# Superexchange as a rigorous lower bound: 6 electrons in 5 orbitals of the molecule C=C1O[Si]1=C

The molecule C₃H₄OSi (SMILES C=C1O[Si]1=C, with its heavy atoms numbered from the left). Bond lengths in Å: C1–C2 1.31; Si–C5 1.76. We keep 6 electrons in 5 atom-centred combinations of RHF/6-31G* orbitals, and freeze the other 38. They are 1 = p(C1), 2 = p(C2), 3 = p(O), 4 = p(Si), 5 = p(C5). Only the Coulomb integrals (pp|qq) are kept, and the mean field of the others is included in h.

H = Σ h_pq E_pq + ½ Σ (pq|rs) (E_pq E_rs − δ_qr E_ps), where E_pq = a†_p↑ a_q↑ + a†_p↓ a_q↓. It is defined by these rounded integrals, in units of 5 millihartree, with h_pq = h_qp and (pq|rs) = (qp|rs) = (rs|pq). Any others are zero.
h11 = −278, h22 = −352, h33 = −429, h44 = −286, h55 = −265, h12 = −31, h13 = 4, h14 = 2, h15 = −1, h23 = −23, h24 = −15, h25 = 6, h34 = −16, h35 = 4, h45 = −21
(11|11) = 121, (11|22) = 68, (11|33) = 41, (11|44) = 31, (11|55) = 22, (22|22) = 128, (22|33) = 65, (22|44) = 48, (22|55) = 30, (33|33) = 154, (33|44) = 52, (33|55) = 34, (44|44) = 79, (44|55) = 53, (55|55) = 114

Proved bounds are rounded outwards, and the gaps between them come from the printed numbers. Means, estimates and other approximate numbers below are rounded one at a time, so a list of them can miss its exact total in the last digit, and one that shows as zero may just be small. The bounds and gains that are used to compare choices come from unrounded coefficients, so a proof with rounded ones can differ from them. Choices that are combined are tuned again together, so their gains do not simply add.

The aim is to bound the lowest energy E of 6 electrons from below, starting from the limit of weak hopping. Write n_p = E_pp, T_pq = E_pq + E_qp and S_p for the spin in orbital p, with numbers in place of subscripts, as in T12.

## Charges, spins and hops

H = D − 31 T12 + 4 T13 + 2 T14 − T15 − 23 T23 − 15 T24 + 6 T25 − 16 T34 + 4 T35 − 21 T45,
where D depends only on the occupations. It is Σ h_pp n_p, plus (pp|pp) for each doubly occupied orbital, plus (pp|qq) n_p n_q for each p < q.

Writing the occupations of orbitals 1 to 5 in a row, D is lowest for 11211, where it is −1249. If the hops t T_pq between two singly occupied orbitals lead to occupations that are higher by Δ and Δ′, second-order perturbation theory lowers their singlet by J ≈ 2t²/Δ + 2t²/Δ′. That is Anderson's superexchange, which is an estimate and not a bound.

| hop | t | rise in D | estimated J |
| --- | --- | --- | --- |
| T12 | −31 | 54 (to 20211), 59 (to 02211) | 68.17 |
| T13 | 4 | 88 (to 21111) | none |
| T14 | 2 | 65 (to 21201), 73 (to 01221) | 0.23 |
| T15 | −1 | 116 (to 21210), 75 (to 01212) | 0.04 |
| T23 | −23 | 70 (to 12111) | none |
| T24 | −15 | 54 (to 12201), 57 (to 10221) | 16.23 |
| T25 | 6 | 114 (to 12210), 68 (to 10212) | 1.69 |
| T34 | −16 | 60 (to 11121) | none |
| T35 | 4 | 71 (to 11112) | none |
| T45 | −21 | 68 (to 11220), 19 (to 11202) | 59.39 |

## A trial state

H is small enough to diagonalize numerically, so we use the ground state to choose the total spin and up to six ways to pair the spins. Start from a spin state Φ with the occupations 11211, creating the electrons in the order of their orbitals. A bracket [pq] means that the spins of p and q are ↑↓ − ↓↑. Then mix in the hops, with amplitudes that are tuned between 0 and twice the estimate −t/Δ, and rounded:
Φ = [12][45]
X = 0.39 E12 + 0.37 E21 − 0.09 E13 − 0.06 E14 + 0.02 E15 + 0.02 E51 + 0.32 E23 + 0.05 E24 + 0.1 E42 − 0.18 E52 + 0.24 E43 − 0.11 E53 + 0.22 E45 + 0.55 E54
ψ = (1 + X + X²/2) Φ
Summing exactly over its determinants gives, for the main couplings and hops,
⟨S1·S2⟩ ≈ −0.53, ⟨S2·S4⟩ ≈ −0.01, ⟨S4·S5⟩ ≈ −0.51
⟨T12⟩ ≈ 1.60, ⟨T23⟩ ≈ 0.45, ⟨T24⟩ ≈ 0.26, ⟨T34⟩ ≈ 0.44, ⟨T45⟩ ≈ 1.56
The hops contribute −107.46 to its energy and the rest of H −1220.81, both rounded up, so E ≤ −1328.27.

## Completing the square on each hop

When orbitals p and q hold two electrons, T_pq connects only their singlet |s⟩ to |20⟩ and |02⟩, each with the amplitude √2. For any α, α′ > 0 take the vectors x = α|20⟩ + √2 t|s⟩ and y = α′|02⟩ + √2 t|s⟩. The nonnegative operator xx†/α + yy†/α′ is then that part of t T_pq, plus α|20⟩⟨20| + α′|02⟩⟨02| + J|s⟩⟨s|. When they hold one or three electrons, T_pq has the eigenvalues ±1, so t T_pq + |t| ≥ 0. Altogether,
t T_pq ≥ −F(n_p, n_q) − J |s⟩⟨s|, with J = 2t²/α + 2t²/α′,
where F(2, 0) = α, F(0, 2) = α′, F = |t| when n_p + n_q is odd, and F = 0 otherwise. On singly occupied orbitals |s⟩⟨s| = ¼ − S_p·S_q.

A larger α gives a smaller J, but it is taken from the energy of the ionic occupations, which mustn't sink below the rest. So α can be about Δ, less |t| for each other hop that the transfer leaves with an odd number of electrons, plus the spin energy that the transfer destroys. Occupations with two transfers limit the sum of two α, and at a fixed sum, Σ t²/α is least with each α in proportion to |t|. These values were tuned numerically, and each J is rounded up. To allow for rounding, the tuning for a proof keeps 1.5 millihartree to spare on all the occupations but those of Φ.

| hop | Σ of the sizes of the other hops at its ends | α | α′ | J |
| --- | --- | --- | --- | --- |
| T12 | 51 | 73 | 89 | 47.93 |
| T13 | 77 | 55 | 9.5 | 3.96 |
| T14 | 88 | 9.3 | 10 | 1.67 |
| T15 | 68 | 2.2 | 1.3 | 2.45 |
| T23 | 76 | 153 | 25 | 49.24 |
| T24 | 99 | 32 | 32 | 28.13 |
| T25 | 95 | 45 | 37 | 3.55 |
| T34 | 69 | 14 | 105 | 41.45 |
| T35 | 71 | 9.1 | 41 | 4.3 |
| T45 | 44 | 85 | 35 | 35.58 |

A hop that has an odd number of electrons in 11211 itself would lose a whole |t| there. But its two values of F need only have a product of at least t², so move most of the cost to the other side:
T13: F(2, 1) = 29 and F(1, 2) = 0.56
T23: F(2, 1) = 49 and F(1, 2) = 10.8
T34: F(1, 2) = 30 and F(2, 1) = 8.54
T35: F(1, 2) = 7.7 and F(2, 1) = 2.08

Now H is at least D − Σ F plus spin terms. These are −J/4 for each hop whose orbitals are both singly occupied, and the Heisenberg model
47.93 S1·S2 + 3.96 S1·S3 + 1.67 S1·S4 + 2.45 S1·S5 + 49.24 S2·S3 + 28.13 S2·S4 + 3.55 S2·S5 + 41.45 S3·S4 + 4.3 S3·S5 + 35.58 S4·S5

## Bounding the spins

In 11211 only orbitals 1, 2, 4 and 5 have spins, so concentrate on the couplings among those, and bound each of the others by itself. Each S_p·S_q lies between −¾ and ¼, which gives about −89.48. But a spin can't satisfy all its couplings at once, so split the model into clusters and bound each whole. Three spins with the couplings a, b and c have their lowest doublet at −(a + b + c)/4 − ½ √(a² + b² + c² − ab − bc − ca), because adding (a + b + c)/4 leaves an operator whose square is constant on doublets. The formula for three spins also gives the lowest singlet of four spins, with a, b, c = J12 + J34, J13 + J24, J14 + J23 in terms of their couplings. Every level of four spins that isn't a singlet appears among the four states with one spin down.

- 47.93 S1·S2 + 1.67 S1·S4 + 2.45 S1·S5 + 28.13 S2·S4 + 3.55 S2·S5 + 35.58 S4·S5 has a, b, c = 83.51, 5.22, 30.58, so the lowest singlet is near −64.42, the lowest state with one spin down near −33.11 and the state with all spins up near 29.83. It is at least −64.43.

With −J/4 for each hop between lone spins, summed and rounded down, the spin terms in 11211 are at least −64.43 − 29.83 = −94.26.

## Checking the occupations

An empty or doubly occupied orbital has no spin, so it drops out of its clusters, and what is left of each is bounded in the same way, rounding down. What remains is a classical problem: to find the lowest total among the 45 ways to occupy the orbitals. The closest contenders are these.

| occupations | D − D(11211) | Σ F | spin terms, at least | total |
| --- | --- | --- | --- | --- |
| 11211 | 0 | 21.98 | −94.26 | −116.24 |
| 11202 | 19 | 84.36 | −47.94 | −113.3 |
| 20211 | 54 | 132.62 | −35.59 | −114.21 |
| 11121 | 60 | 68 | −106.95 | −114.95 |
| 12111 | 70 | 101 | −86.34 | −117.34 |
| 11112 | 71 | 35.7 | −153.63 | −118.33 |
| 21111 | 88 | 63 | −143.16 | −118.16 |
| 20220 | 113 | 226.3 | 0 | −113.3 |
| 02112 | 114 | 189 | −41.46 | −116.46 |
| 12021 | 215 | 326 | −2.46 | −113.46 |

The other 35 have totals of at least −112.96. Hence E ≥ −1249 − 118.33 = −1367.33.

The lower bound is at most 39.06 below the upper bound. Evaluating each nonnegative part in ψ shows where that slack lies.

| part | slack |
| --- | --- |
| the squares for T12 | 4.12 |
| the squares for T23 | 3.73 |
| the squares for T24 | 7.29 |
| the squares for T34 | 3.95 |
| the squares for T45 | 3.49 |
| the squares for the weaker hops | 7.41 |
| the bounds on the spin terms | 4.33 |
| occupations whose total isn't the lowest | 4.75 |
| rounding of the total and of the rows above | −0.01 |

## Letting α depend on the other orbitals

A transfer can cost much less once other electrons have moved, and a single α has to respect the cheapest case. The least rise in D for each of the main hops between lone spins, first from 11211 and then from any occupations with one electron at each of its ends, is: T12, 54 and 36; T14, 65 and 14; T15, 75 and 15; T24, 54 and −6; T25, 68 and 17; T45, 19 and 10.

The other orbitals' occupations commute with T_pq, so its squares may depend on them. When they differ from those in 11211, use other values β and β′ in place of α and α′. The singlet then costs 2t²/β + 2t²/β′, and any excess over J, rounded up, becomes F(1, 1).

With everything optimized again and nothing rounded, the bound would be about −1363.67 without any β. From there, using β for one hop would gain (computed, not proved): T12, 0.73; T14, 0.01; T15, 0.01; T24, 0.60; T25, 0.00; T45, 0.52. Doing it for all of these would gain 1.41. That is too little of the gap of 39.06 to be worth a second proof.

## Result

So −1367.33 ≤ E ≤ −1328.27 is proved for this Hamiltonian. The window is 39.06 wide (about 195 millihartree). Diagonalizing in floating point gives E ≈ −1332.69, which isn't part of the proof.

# The same method for the π electrons of the molecule C=C1O[Si]1=C with its O–Si bond stretched to 2.30 Å

The molecule C₃H₄OSi (SMILES C=C1O[Si]1=C, with its heavy atoms numbered from the left), with its O–Si bond stretched from 1.68 to 2.30 Å. Bond lengths in Å: C1–C2 1.33; Si–C5 1.75. We keep 6 electrons in 5 atom-centred combinations of RHF/6-31G* orbitals, and freeze the other 38. They are 1 = p(C1), 2 = p(C2), 3 = p(O), 4 = p(Si), 5 = p(C5). Only the Coulomb integrals (pp|qq) are kept, and the mean field of the others is included in h.

H = Σ h_pq E_pq + ½ Σ (pq|rs) (E_pq E_rs − δ_qr E_ps), where E_pq = a†_p↑ a_q↑ + a†_p↓ a_q↓. It is defined by these rounded integrals, in units of 5 millihartree, with h_pq = h_qp and (pq|rs) = (qp|rs) = (rs|pq). Any others are zero.
h11 = −290, h22 = −372, h33 = −423, h44 = −268, h55 = −254, h12 = −31, h13 = 7, h23 = −33, h24 = −15, h25 = 5, h34 = −3, h45 = −19
(11|11) = 119, (11|22) = 68, (11|33) = 42, (11|44) = 33, (11|55) = 23, (22|22) = 130, (22|33) = 73, (22|44) = 47, (22|55) = 30, (33|33) = 159, (33|44) = 41, (33|55) = 31, (44|44) = 77, (44|55) = 52, (55|55) = 116

The aim is to bound the lowest energy E of 6 electrons from below, starting from the limit of weak hopping.

## Charges, spins and hops

H = D − 31 T12 + 7 T13 − 33 T23 − 15 T24 + 5 T25 − 3 T34 − 19 T45,
where D depends only on the occupations. It is Σ h_pp n_p, plus (pp|pp) for each doubly occupied orbital, plus (pp|qq) n_p n_q for each p < q.

Writing the occupations of orbitals 1 to 5 in a row, D is lowest for 11211, where it is −1244.

| hop | t | rise in D | estimated J |
| --- | --- | --- | --- |
| T12 | −31 | 50 (to 20211), 63 (to 02211) | 68.95 |
| T13 | 7 | 72 (to 21111) | none |
| T23 | −33 | 53 (to 12111) | none |
| T24 | −15 | 56 (to 12201), 57 (to 10221) | 15.93 |
| T25 | 5 | 106 (to 12210), 80 (to 10212) | 1.10 |
| T34 | −3 | 59 (to 11121) | none |
| T45 | −19 | 58 (to 11220), 31 (to 11202) | 35.74 |

## A trial state

H is small enough to diagonalize numerically, so we use the ground state to choose the total spin and up to six ways to pair the spins. Start from a spin state Φ with the occupations 11211, creating the electrons in the order of their orbitals. A bracket [pq] means that the spins of p and q are ↑↓ − ↓↑. Then mix in the hops, with amplitudes that are tuned between 0 and twice the estimate −t/Δ, and rounded:
Φ = [12][45]
X = 0.45 E12 + 0.35 E21 − 0.19 E13 + 0.48 E23 + 0.12 E24 + 0.21 E42 − 0.13 E52 + 0.05 E43 + 0.25 E45 + 0.41 E54
ψ = (1 + X + X²/2) Φ
Summing exactly over its determinants gives, for the main couplings and hops,
⟨S1·S2⟩ ≈ −0.46, ⟨S2·S4⟩ ≈ −0.01, ⟨S4·S5⟩ ≈ −0.59
⟨T12⟩ ≈ 1.55, ⟨T23⟩ ≈ 0.77, ⟨T24⟩ ≈ 0.27, ⟨T45⟩ ≈ 1.49
The hops contribute −111.06 to its energy and the rest of H −1213.38, both rounded up, so E ≤ −1324.44.

## Completing the square on each hop

These values were tuned numerically, and each J is rounded up.

| hop | Σ of the sizes of the other hops at its ends | α | α′ | J |
| --- | --- | --- | --- | --- |
| T12 | 60 | 68 | 99 | 47.68 |
| T13 | 67 | 65 | 14 | 8.51 |
| T23 | 61 | 226 | 38 | 66.96 |
| T24 | 91 | 27 | 30 | 31.67 |
| T25 | 98 | 25 | 36 | 3.39 |
| T34 | 74 | 3.4 | 19 | 6.25 |
| T45 | 23 | 68 | 46 | 26.32 |

A hop that has an odd number of electrons in 11211 itself would lose a whole |t| there. But its two values of F need only have a product of at least t², so move most of the cost to the other side:
T13: F(2, 1) = 28 and F(1, 2) = 1.75
T23: F(2, 1) = 65 and F(1, 2) = 16.76
T34: F(1, 2) = 5.9 and F(2, 1) = 1.53

Now H is at least D − Σ F plus spin terms. These are −J/4 for each hop whose orbitals are both singly occupied, and the Heisenberg model
47.68 S1·S2 + 8.51 S1·S3 + 66.96 S2·S3 + 31.67 S2·S4 + 3.39 S2·S5 + 6.25 S3·S4 + 26.32 S4·S5

## Bounding the spins

In 11211 only orbitals 1, 2, 4 and 5 have spins, so concentrate on the couplings among those, and bound each of the others by itself. Each S_p·S_q lies between −¾ and ¼, which gives about −81.80. But a spin can't satisfy all its couplings at once, so split the model into clusters and bound each whole.

- 47.68 S1·S2 + 31.67 S2·S4 + 3.39 S2·S5 + 26.32 S4·S5 has a, b, c = 74, 3.39, 31.67, so the lowest singlet is near −58.04, the lowest state with one spin down near −36.17 and the state with all spins up near 27.27. It is at least −58.05.

With −J/4 for each hop between lone spins, summed and rounded down, the spin terms in 11211 are at least −58.05 − 27.27 = −85.32.

## Checking the occupations

What remains is a classical problem: to find the lowest total among the 45 ways to occupy the orbitals. The closest contenders are these.

| occupations | D − D(11211) | Σ F | spin terms, at least | total |
| --- | --- | --- | --- | --- |
| 11211 | 0 | 20.04 | −85.32 | −105.36 |
| 11202 | 31 | 87.91 | −47.68 | −104.59 |
| 20211 | 50 | 127.53 | −26.32 | −103.85 |
| 12111 | 53 | 116 | −41.09 | −104.09 |
| 11121 | 59 | 39.9 | −124.06 | −104.96 |
| 21111 | 72 | 59 | −116.92 | −103.92 |
| 12102 | 77 | 172 | −8.52 | −103.52 |
| 20202 | 88 | 191.4 | 0 | −103.4 |
| 20220 | 101 | 204 | 0 | −103 |
| 22011 | 237 | 314 | −26.32 | −103.32 |

The other 35 have totals of at least −103. Hence E ≥ −1244 − 105.36 = −1349.36.

The lower bound is at most 24.92 below the upper bound.

| part | slack |
| --- | --- |
| the squares for T12 | 3.10 |
| the squares for T23 | 1.67 |
| the squares for T24 | 7.23 |
| the squares for T45 | 2.82 |
| the squares for the weaker hops | 5.09 |
| the bounds on the spin terms | 2.49 |
| occupations whose total isn't the lowest | 2.53 |
| rounding of the total and of the rows above | −0.01 |

## Letting α depend on the other orbitals

The least rise in D for each of the main hops between lone spins, first from 11211 and then from any occupations with one electron at each of its ends, is: T12, 50 and 22; T24, 56 and −1; T25, 80 and 30; T45, 31 and 24.

The other orbitals' occupations commute with T_pq, so its squares may depend on them. When they differ from those in 11211, use other values β and β′ in place of α and α′.

With everything optimized again and nothing rounded, the bound would be about −1348.32 without any β. From there, using β for one hop would gain (computed, not proved): T12, 0.31; T24, 1.76; T25, 0.00; T45, 0.41. Doing it for all of these would gain 1.91. That is too little of the gap of 24.92 to be worth a second proof.

## Result

So −1349.36 ≤ E ≤ −1324.44 is proved for this Hamiltonian. The window is 24.92 wide (about 125 millihartree). Diagonalizing in floating point gives E ≈ −1328.93, which isn't part of the proof.

# The same method for 6 electrons in 5 orbitals of Fe(NH)₂

Fe(NH)₂, linear at the metal. It lies along z. Bond lengths in Å: Fe–N2 1.65. We keep 6 electrons in 5 atom-centred combinations of ROHF/def2-SVP orbitals of the triplet, and freeze the other 36. They are 1 = dxz(Fe), 2 = px(N2), 3 = py(N2), 4 = py(N4), 5 = dxy(Fe). Only the Coulomb integrals (pp|qq) and the larger exchange integrals (pq|pq) are kept, and the mean field of the others is included in h.

H = Σ h_pq E_pq + ½ Σ (pq|rs) (E_pq E_rs − δ_qr E_ps), where E_pq = a†_p↑ a_q↑ + a†_p↓ a_q↓. It is defined by these rounded integrals, in units of 10 millihartree, with h_pq = h_qp and (pq|rs) = (qp|rs) = (rs|pq). Any others are zero.
h11 = −253, h22 = −230, h33 = −227, h44 = −165, h55 = −257, h12 = 10, h34 = −3
(11|11) = 81, (11|22) = 32, (11|33) = 31, (11|44) = 34, (11|55) = 80, (22|22) = 61, (22|33) = 55, (22|44) = 19, (22|55) = 30, (33|33) = 60, (33|44) = 17, (33|55) = 30, (44|44) = 63, (44|55) = 33, (55|55) = 93
(15|15) = 3, (23|23) = 3

The aim is to bound the lowest energy E of 6 electrons from below, starting from the limit of weak hopping.

## Charges, spins and hops

An exchange integral K = (pq|pq) contributes −2K S_p·S_q − ½ K n_p n_q, and also moves a pair between the occupations (n_p, n_q) = (2, 0) and (0, 2) with the amplitude K. Adding K to the energy of each of those two makes that pair hopping a square. Dropping these squares leaves
H ≥ D + 10 T12 − 3 T34 − 6 S1·S5 − 6 S2·S3,
where D depends only on the occupations. It is Σ h_pp n_p, plus (pp|pp) for each doubly occupied orbital, plus ((pp|qq) − ½ K) n_p n_q for each p < q, less K where they hold (2, 0) or (0, 2).

Writing the occupations of orbitals 1 to 5 in a row, D is lowest for 11211, where it is −809.5.

| hop | t | rise in D | estimated J |
| --- | --- | --- | --- |
| T12 | 10 | 41.5 (to 20211), 33.5 (to 02211) | 10.79 |
| T34 | −3 | 36.5 (to 11121) | none |

## A trial state

H is small enough to diagonalize numerically, so we use the ground state to choose the total spin and up to six ways to pair the spins. Start from a spin state Φ with the occupations 11211, creating the electrons in the order of their orbitals. A bracket [pq] means that the spins of p and q are ↑↓ − ↓↑. Then mix in the hops, with amplitudes that are tuned between 0 and twice the estimate −t/Δ, and rounded:
Φ = 10[12][45] + 3[14][25]
X = −0.21 E12 − 0.26 E21 + 0.09 E43
ψ = (1 + X + X²/2) Φ
Summing exactly over its determinants gives, for the main couplings and hops,
⟨S1·S2⟩ ≈ −0.60, ⟨S1·S5⟩ ≈ 0.13
⟨T12⟩ ≈ −1.39, ⟨T34⟩ ≈ 0.16
The hops contribute −14.357 to its energy and the rest of H −804.404, both rounded up, so E ≤ −818.76.

## Completing the square on each hop

These values were tuned numerically, and each J is rounded up.

| hop | Σ of the sizes of the other hops at its ends | α | α′ | J |
| --- | --- | --- | --- | --- |
| T12 | 0 | 56 | 17 | 15.34 |
| T34 | 0 | 44 | 42 | 0.84 |

A hop that has an odd number of electrons in 11211 itself would lose a whole |t| there. But its two values of F need only have a product of at least t², so move most of the cost to the other side:
T34: F(1, 2) = 30 and F(2, 1) = 0.3

Now H is at least D − Σ F plus spin terms. These are −J/4 for each hop whose orbitals are both singly occupied, and the Heisenberg model
15.34 S1·S2 − 6 S1·S5 − 6 S2·S3 + 0.84 S3·S4

## Bounding the spins

In 11211 only orbitals 1, 2, 4 and 5 have spins, so concentrate on the couplings among those, and bound each of the others by itself. Each S_p·S_q lies between −¾ and ¼, which gives about −13.01. But a spin can't satisfy all its couplings at once, so split the model into clusters and bound each whole.

- 15.34 S1·S2 − 6 S1·S5 has a, b, c = 15.34, −6, 0, so the lowest doublet is near −11.87 and the state with all spins up near 2.34. It is at least −11.87.

With −J/4 for each hop between lone spins, summed and rounded down, the spin terms in 11211 are at least −11.87 − 3.84 = −15.71.

## Checking the occupations

What remains is a classical problem: to find the lowest total among the 45 ways to occupy the orbitals. The closest contenders are these.

| occupations | D − D(11211) | Σ F | spin terms, at least | total |
| --- | --- | --- | --- | --- |
| 11211 | 0 | 0.3 | −15.71 | −16.01 |
| 02112 | 2.5 | 17 | −0.84 | −15.34 |
| 02121 | 32.5 | 47 | 0 | −14.5 |
| 20211 | 41.5 | 56.3 | 0 | −14.8 |
| 02022 | 44.5 | 59 | 0 | −14.5 |
| 02202 | 46.5 | 61 | 0 | −14.5 |

The other 39 have totals of at least −11.34. Hence E ≥ −809.5 − 16.01 = −825.51.

The lower bound is at most 6.75 below the upper bound.

| part | slack |
| --- | --- |
| the squares for T12 | 3.49 |
| the squares for T34 | 0.01 |
| the squares for pair hopping | 0.17 |
| the bounds on the spin terms | 0.08 |
| occupations whose total isn't the lowest | 3.00 |

## Letting α depend on the other orbitals

The least rise in D for each of the main hops between lone spins, first from 11211 and then from any occupations with one electron at each of its ends, is: T12, 33.5 and −81.

The other orbitals' occupations commute with T_pq, so its squares may depend on them. When they differ from those in 11211, use other values β and β′ in place of α and α′.

With everything optimized again and nothing rounded, the bound would be about −825.19 without any β. From there, using β for one hop would gain (computed, not proved): T12, 4.34. Do it for T12.

| hop | α | α′ | J | β, β′ and F(1, 1) |
| --- | --- | --- | --- | --- |
| T12 | 37 | 37 | 10.82 | 56, 13, 8.14 |
| T34 | 41 | 42 | 0.87 | none |

T34: F(1, 2) = 26 and F(2, 1) = 0.35

The clusters become
- 10.82 S1·S2 − 6 S1·S5 has a, b, c = 10.82, −6, 0, so the lowest doublet is near −8.59 and the state with all spins up near 1.21. It is at least −8.59.

With −J/4 for each hop between lone spins, summed and rounded down, the spin terms in 11211 are at least −8.59 − 2.71 = −11.3.

| occupations | D − D(11211) | Σ F | spin terms, at least | total |
| --- | --- | --- | --- | --- |
| 11211 | 0 | 0.35 | −11.3 | −11.65 |
| 12111 | 1 | 10 | −2.38 | −11.38 |
| 01212 | 2.5 | 10.35 | 0 | −7.85 |
| 02112 | 2.5 | 13 | −0.88 | −11.38 |
| 11121 | 36.5 | 34.14 | −12.8 | −10.44 |
| 12021 | 43 | 52 | −1.5 | −10.5 |
| 02022 | 44.5 | 55 | 0 | −10.5 |
| 20220 | 45.5 | 56 | 0 | −10.5 |
| 11202 | 49.5 | 49.14 | −10.83 | −10.47 |

The other 36 have totals of at least −7.5. Hence E ≥ −809.5 − 11.65 = −821.15.

The lower bound is at most 2.39 below the upper bound.

| part | slack |
| --- | --- |
| the squares for T12 | 0.52 |
| the squares for T34 | 0.03 |
| the squares for pair hopping | 0.17 |
| the bounds on the spin terms | 0.02 |
| occupations whose total isn't the lowest | 1.65 |

## Result

So −821.15 ≤ E ≤ −818.76 is proved for this Hamiltonian. The window is 2.39 wide (about 24 millihartree). Diagonalizing in floating point gives E ≈ −818.80, which isn't part of the proof.

# The same method for the π and unpaired electrons of the radical [N]=CCl

The radical CHClN (SMILES [N]=CCl). It lies in the xy plane. Bond lengths in Å: N–C 1.20. We keep 5 electrons in 4 atom-centred combinations of ROHF/def2-SVP orbitals of the doublet, and freeze the other 26. They are 1 = pz(N), 2 = pz(C), 3 = pz(Cl), 4 = p(N). Only the Coulomb integrals (pp|qq) and the larger exchange integrals (pq|pq) are kept, and the mean field of the others is included in h.

H = Σ h_pq E_pq + ½ Σ (pq|rs) (E_pq E_rs − δ_qr E_ps), where E_pq = a†_p↑ a_q↑ + a†_p↓ a_q↓. It is defined by these rounded integrals, in millihartree, with h_pq = h_qp and (pq|rs) = (qp|rs) = (rs|pq). Any others are zero.
h11 = −1899, h22 = −1738, h33 = −1676, h44 = −1912, h12 = −181, h13 = 19, h23 = −88
(11|11) = 739, (11|22) = 373, (11|33) = 189, (11|44) = 603, (22|22) = 633, (22|33) = 271, (22|44) = 364, (33|33) = 538, (33|44) = 213, (44|44) = 611
(14|14) = 33

The aim is to bound the lowest energy E of 5 electrons from below, starting from the limit of weak hopping.

## Charges, spins and hops

An exchange integral K = (pq|pq) contributes −2K S_p·S_q − ½ K n_p n_q, and also moves a pair between the occupations (n_p, n_q) = (2, 0) and (0, 2) with the amplitude K. Adding K to the energy of each of those two makes that pair hopping a square. Dropping these squares leaves
H ≥ D − 181 T12 + 19 T13 − 88 T23 − 66 S1·S4,
where D depends only on the occupations. It is Σ h_pp n_p, plus (pp|pp) for each doubly occupied orbital, plus ((pp|qq) − ½ K) n_p n_q for each p < q, less K where they hold (2, 0) or (0, 2).

Writing the occupations of orbitals 1 to 4 in a row, D is lowest for 1121, where it is −5693.5.

| hop | t | rise in D | estimated J |
| --- | --- | --- | --- |
| T12 | −181 | 263.5 (to 2021), 362.5 (to 0221) | 429.4 |
| T13 | 19 | 453.5 (to 2111) | none |
| T23 | −88 | 368 (to 1211) | none |

## A trial state

H is small enough to diagonalize numerically, so we use the ground state to choose the total spin and up to six ways to pair the spins. Start from a spin state Φ with the occupations 1121, creating the electrons in the order of their orbitals. A bracket [pq] means that the spins of p and q are ↑↓ − ↓↑, and any other lone spin is up. Then mix in the hops, with amplitudes that are tuned between 0 and twice the estimate −t/Δ, and rounded:
Φ = 5[12] − [14]
X = 0.54 E12 + 0.43 E21 − 0.05 E13 + 0.26 E23
ψ = (1 + X + X²/2) Φ
Summing exactly over its determinants gives, for the main couplings and hops,
⟨S1·S2⟩ ≈ −0.49, ⟨S1·S4⟩ ≈ 0.07
⟨T12⟩ ≈ 1.77, ⟨T23⟩ ≈ 0.44
The hops contribute −367.1 to its energy and the rest of H −5591.5, both rounded up, so E ≤ −5958.6.

## Completing the square on each hop

These values were tuned numerically, and each J is rounded up.

| hop | Σ of the sizes of the other hops at its ends | α | α′ | J |
| --- | --- | --- | --- | --- |
| T12 | 107 | 530 | 479 | 260.5 |
| T13 | 269 | 359 | 99 | 9.4 |
| T23 | 200 | 1223 | 43 | 372.9 |

A hop that has an odd number of electrons in 1121 itself would lose a whole |t| there. But its two values of F need only have a product of at least t², so move most of the cost to the other side:
T13: F(2, 1) = 214 and F(1, 2) = 1.7
T23: F(2, 1) = 164 and F(1, 2) = 47.3

Now H is at least D − Σ F plus spin terms. These are −J/4 for each hop whose orbitals are both singly occupied, and the Heisenberg model
260.5 S1·S2 + 9.4 S1·S3 − 66 S1·S4 + 372.9 S2·S3

## Bounding the spins

In 1121 only orbitals 1, 2 and 4 have spins, so concentrate on the couplings among those, and bound each of the others by itself. Each S_p·S_q lies between −¾ and ¼, which gives about −211.9. But a spin can't satisfy all its couplings at once, so split the model into clusters and bound each whole.

- 260.5 S1·S2 − 66 S1·S4 has a, b, c = 260.5, −66, 0, so the lowest doublet is near −198.1 and the state with all spins up near 48.6. It is at least −198.2.

With −J/4 for each hop between lone spins, summed and rounded down, the spin terms in 1121 are at least −198.2 − 65.2 = −263.4.

## Checking the occupations

What remains is a classical problem: to find the lowest total among the 16 ways to occupy the orbitals. The closest contenders are these.

| occupations | D − D(1121) | Σ F | spin terms, at least | total |
| --- | --- | --- | --- | --- |
| 1121 | 0 | 49 | −263.4 | −312.4 |
| 0122 | 17.5 | 327.3 | 0 | −309.8 |
| 2021 | 263.5 | 573 | 0 | −309.5 |
| 1112 | 327.5 | 0 | −642.9 | −315.4 |
| 0212 | 352.5 | 662 | 0 | −309.5 |
| 2111 | 453.5 | 395 | −373 | −314.5 |
| 1202 | 1113.5 | 1423 | 0 | −309.5 |
| 2201 | 1272.5 | 1582 | 0 | −309.5 |

The other 8 have totals of at least −215.5. Hence E ≥ −5693.5 − 315.4 = −6008.9.

The lower bound is at most 50.3 below the upper bound.

| part | slack |
| --- | --- |
| the squares for T12 | 5.2 |
| the squares for T13 | 9.6 |
| the squares for T23 | 12.4 |
| the squares for pair hopping | 0.0 |
| the bounds on the spin terms | 0.6 |
| occupations whose total isn't the lowest | 22.6 |
| rounding of the total and of the rows above | −0.1 |

## Letting α depend on the other orbitals

The least rise in D for each of the main hops between lone spins, first from 1121 and then from any occupations with one electron at each of its ends, is: T12, 263.5 and 25.

The other orbitals' occupations commute with T_pq, so its squares may depend on them. When they differ from those in 1121, use other values β and β′ in place of α and α′.

With everything optimized again and nothing rounded, the bound would be about −6004.8 without any β. From there, using β for one hop would gain (computed, not proved): T12, 37.9. Do it for T12.

| hop | α | α′ | J | β, β′ and F(1, 1) |
| --- | --- | --- | --- | --- |
| T12 | 469 | 616 | 246.1 | 859, 276, 67.6 |
| T13 | 359 | 18 | 42.2 | none |
| T23 | 1186 | 66 | 247.8 | none |

T13: F(2, 1) = 220 and F(1, 2) = 1.7
T23: F(2, 1) = 329 and F(1, 2) = 23.6

The clusters become
- 246.1 S1·S2 − 66 S1·S4 has a, b, c = 246.1, −66, 0, so the lowest doublet is near −187.5 and the state with all spins up near 45.0. It is at least −187.5.

With −J/4 for each hop between lone spins, summed and rounded down, the spin terms in 1121 are at least −187.5 − 61.6 = −249.1.

| occupations | D − D(1121) | Σ F | spin terms, at least | total |
| --- | --- | --- | --- | --- |
| 1121 | 0 | 25.3 | −249.1 | −274.4 |
| 2021 | 263.5 | 535 | 0 | −271.5 |
| 1112 | 327.5 | 67.6 | −536.3 | −276.4 |
| 0212 | 352.5 | 624 | 0 | −271.5 |
| 0221 | 362.5 | 634 | 0 | −271.5 |
| 2012 | 895.5 | 1167 | 0 | −271.5 |
| 1202 | 1113.5 | 1386 | 0 | −272.5 |
| 2201 | 1272.5 | 1545 | 0 | −272.5 |

The other 8 have totals of at least −205.1. Hence E ≥ −5693.5 − 276.4 = −5969.9.

The lower bound is at most 11.3 below the upper bound.

| part | slack |
| --- | --- |
| the squares for T12 | 0.4 |
| the squares for T13 | 1.4 |
| the squares for T23 | 2.5 |
| the squares for pair hopping | 0.0 |
| the bounds on the spin terms | 0.5 |
| occupations whose total isn't the lowest | 6.4 |
| rounding of the total and of the rows above | 0.1 |

## Result

So −5969.9 ≤ E ≤ −5958.6 is proved for this Hamiltonian. The window is 11.3 millihartree wide. Diagonalizing in floating point gives E ≈ −5958.9, which isn't part of the proof.